An electron in a hexagonal nanocrystal with 24 facets

In nm, the crystal is cut out by x ≤ 5, x − z ≤ 11, x + z ≤ 8 and 2x − z ≤ 15, with their images under rotations by 60° about z. Bound the lowest eigenvalue λ of the continuum −∇² with hard walls, and the confinement energy 38.1λ/m meV for an effective mass of m = 0.04 electron masses.

Bounds are rounded outwards (lower ones down, upper ones up). Gaps, percentages and energies in meV come from the printed bounds.

facet | copies | corners | area | distance from (0, 0, −3/2) | copies×area/distance
x = 5 | 6 | (5, −5√3/3, −5), (5, 5√3/3, −5), (5, 5√3/3, 3), (5, −5√3/3, 3) | 80√3/3 | 5 | 32√3
x − z = 11 | 6 | (0, 0, −11), (4, 4√3/3, −7), (4, −4√3/3, −7) | 16√6/3 | 19√2/4 | 128√3/19
x + z = 8 | 6 | (5, −5√3/3, 3), (5, 5√3/3, 3), (0, 0, 8) | 25√6/3 | 19√2/4 | 200√3/19
2x − z = 15 | 6 | (4, −4√3/3, −7), (4, 4√3/3, −7), (5, 5√3/3, −5), (5, −5√3/3, −5) | 3√15 | 27√5/10 | 20√3/3

The volume is 800√3/3 + 304√3/3 + 475√3/3 + 81√3 = 1822√3/3, and a ball of that volume has a lower level (Faber–Krahn), so λ ≥ 0.2479. A trial state that is constant on scaled copies of the surface gives λ ≤ π²Σ(area/distance)/(3×volume) ≈ π²×96.873/(3×1051.9), at most 0.3030.

The section at height z has the area S = 242√3 + 44√3 z + 2√3 z² for −11 ≤ z ≤ −7, 225√3/2 + 15√3 z + √3 z²/2 for −7 ≤ z ≤ −5, 50√3 for −5 ≤ z ≤ 3 and 128√3 − 32√3 z + 2√3 z² for 3 ≤ z ≤ 8. By Faber–Krahn in the plane it costs at least V = (2.4048255…)²π/S, so the lowest level of −f″ + Vf is a lower bound. With each slab's least V, integrate −f″ + Vf = 0.253f downwards from f(8) = 0:

down to z | largest S | V ≥ | −f′/f
7 | 3.464 | 5.24 | 2.29
6 | 13.86 | 1.31 | 1.13
5 | 31.18 | 0.582 | 0.707
4 | 55.43 | 0.327 | 0.461
3 | 86.60 | 0.209 | 0.284
2 | 86.60 | 0.209 | 0.186
1 | 86.60 | 0.209 | 0.119
0 | 86.60 | 0.209 | 0.066
−1 | 86.60 | 0.209 | 0.020
−2 | 86.60 | 0.209 | −0.024
−3 | 86.60 | 0.209 | −0.071
−4 | 86.60 | 0.209 | −0.124
−5 | 86.60 | 0.209 | −0.193
−6 | 86.60 | 0.209 | −0.296
−7 | 70.148 | 0.259 | −0.411
−8 | 55.43 | 0.327 | −0.566
−9 | 31.18 | 0.582 | −0.549
−10 | 13.86 | 1.31 | 0.418
−11 | 3.464 | 5.24 | 2.20

With no node, λ ≥ 0.253. Among states even under x → −x and y → −y, Liu's Crouzeix–Raviart bound (11124 faces) puts the first two levels above 0.252 and 0.388. Given the second, Lehmann–Goerisch turns each Ritz upper bound into a lower one, here with polynomials on 44 tetrahedra:

degree | functions | lower | upper | gap/upper | time
2 | 52 | 0.252 | 0.283 | 11% | 10 ms
3 | 182 | 0.27243 | 0.27338 | 0.35% | 30 ms
4 | 440 | 0.27295 | 0.27320 | 0.092% | 50 ms
6 | 1516 | 0.273103 | 0.273146 | 0.016% | 0.2 s

With 0.273103 ≤ λ ≤ 0.273146, the energy is 260.130 to 260.172 meV, of which Faber–Krahn proves 91% and the slices 93%. The lowest level that is odd under x → −x lies in [0.6103, 0.6143], by the same method, so it is 321.1 to 325.0 meV higher.